Exactly solvable pieces for the mixed-spin (2, 1) Heisenberg model on the pendant-spin tungsten carbide net, J = (1, 1/4)

Spins 2 (A sites) and 1 (B sites) sit on the infinite tungsten carbide net with one extra site hanging from every site. Its 3D cell has four sites (A1, A2, B1, B2), and A2(−1,0,0) is A2 shifted by (−1,0,0) cells. Each cell's eight bonds form two symmetry classes:
class 1, J₁ = 1: A1–A2, A1–A2(−1,0,0), A1–A2(0,1,0), A1–A2(0,0,1), A1–A2(−1,0,1), A1–A2(0,1,1) (making a connected net)
class 2, J₂ = 1/4: A1–B1, A2–B2 (to the pendant sites, making dimers)
H = Σ J Sᵢ·Sⱼ counts each bond once, with ħ = 1. Bound the ground-state energy per site, e.

Decimal bounds are rounded outwards (lower ones down, upper ones up). Gaps and percentages come from the printed numbers.

Let cₖ be the mean of ⟨S·S⟩ over class k. The classes have 3/2 and 1/2 bonds per site, so e = (3/2)c₁ + (1/8)c₂. An operator inequality on a small piece, averaged over its symmetry copies, constrains c₁ and c₂ in any state. Minimizing e under such constraints gives a lower bound. A piece's sites are numbered as listed, and a sum of spins shares its letter with its quantum number.

Single bonds allow −6 ≤ c₁ ≤ 4 for spins 2 and 2 and −3 ≤ c₂ ≤ 2 for spins 1 and 2, so e ≥ −75/8, with the optimum c = (−6, −3).

Stars.
(a) On the six-arm star {A1, A2, A2(−1,0,0), A2(0,1,0), A2(0,0,1), A2(−1,0,1), A2(0,1,1)}, K = S₂+…+S₇ and T = S₁+K give S₁·K = (1/2)T(T+1) − (1/2)K(K+1) − 3, with minimum −26 at (K, T) = (12, 10) (next −24 at (11, 9), then −22 at (10, 8)). Its six bonds of class 1 give 6c₁ ≥ −26, which the last optimum's −36 violates.
(b) On the seven-arm star {A1, B1, A2, A2(−1,0,0), A2(0,1,0), A2(0,0,1), A2(−1,0,1), A2(0,1,1)}, K = S₂+…+S₈ and T = S₁+K give S₁·K = (1/2)T(T+1) − (1/2)K(K+1) − 3, with minimum −28 at (K, T) = (13, 11) (next −26 at (12, 10), then −24 at (11, 9)). Its bonds 1–3, 1–4, 1–5, 1–6, 1–7, 1–8 (class 1) and 1–2 (class 2) give 6c₁ + c₂ ≥ −28, which the last optimum's −39 violates.
By (a) and (b), e = (1/8)(6c₁) + (1/8)(6c₁ + c₂) ≥ −13/4 − 7/2 = −27/4, now at c = (−13/3, −2).

Complete multipartite pieces.
(c) On the complete bipartite graph of 2 + 3 sites {A1, A1(0,0,1), A2(0,0,1), A2(−1,0,1), A2(0,1,1)}, K = S₁+S₂, L = S₃+S₄+S₅ and T = K+L give K·L = (1/2)T(T+1) − (1/2)L(L+1) − (1/2)K(K+1), with minimum −28 at (K, L, T) = (4, 6, 2) (next −25 at (4, 6, 3)). Its six bonds of class 1 give 6c₁ ≥ −28, which the last optimum's −26 satisfies.
They gain nothing, as c = (−13/3, −2) still satisfies the one inequality kept for these pieces.

Trial states give upper bounds.
Put A2 and B1 down and A1 and B2 up in every cell. Then 6 of 6 and 2 of 2 bonds are antiparallel, so c = (−4, −2) and e ≤ −25/4 = −6.25.
On each antiparallel bond of class 1, with i up and j down, now apply exp(−2iθ SˣᵢSʸⱼ), and write s = sin θ, u = cos θ. These gates commute, and a partner of spin S shortens a site's mean spin by u^(2S). Summing 2S over a site's partners gives m = 24 (A1, A2) and 0 (B1, B2). With g = uᵐ⁻¹, a gated bond's ⟨S·S⟩ is multiplied by gᵢgⱼ + s(gᵢ + gⱼ), and any other's by u^(2S) for each partner that its ends don't share:
  c₁ = −4u⁴⁶ − 8su²³
  c₂ = −2u²⁴
At s = 0.04, c ≈ (−4.16952, −1.96194) and e ≤ −6.4995.

Each row keeps the pieces above it, except in the last column. Gaps run from the exact fractions above to the −6.4995 of the gated state, relative to its magnitude.
pieces added | inequalities kept for these pieces (the strongest for each left side) | e ≥ | gap | e ≥ from these and single bonds
single bonds | 4 | −9.3750 | 44% | −9.3750
stars | 5 | −6.7500 | 3.9% | −6.7500
complete multipartite pieces | 1 | −6.7500 | 3.9% | −7.3750
The last column also rests on:
  for complete multipartite pieces, e = (1/8)c₂ + (1/4)(6c₁) ≥ −3/8 − 7 = −59/8
Of the inequalities kept in all rows together, three aren't printed above, as no bound in the table needs them.

So −6.7500 ≤ e ≤ −6.4995. The gated state leaves slack 0.9829 in (a) and 1.0209 in (b). Multiplied by 1/8 and 1/8, that is 49% and 51% of the gap of 0.2505. With e ≤ −6.4995, the inequalities above force −4.334 ≤ c₁ ≤ −4.083; c₂ ≤ 0.004. Separable pairs have c₁ ≥ −4, so there are entangled bonds in class 1.

Varying J₂ alone needs no new inequality. The bound is then a broken line:
J₂ | optimal c | e ≥
0 to 1/2 | (−13/3, −2) | −13/2 − J₂
1/2 to 2 | (−25/6, −3) | −25/4 − (3/2)J₂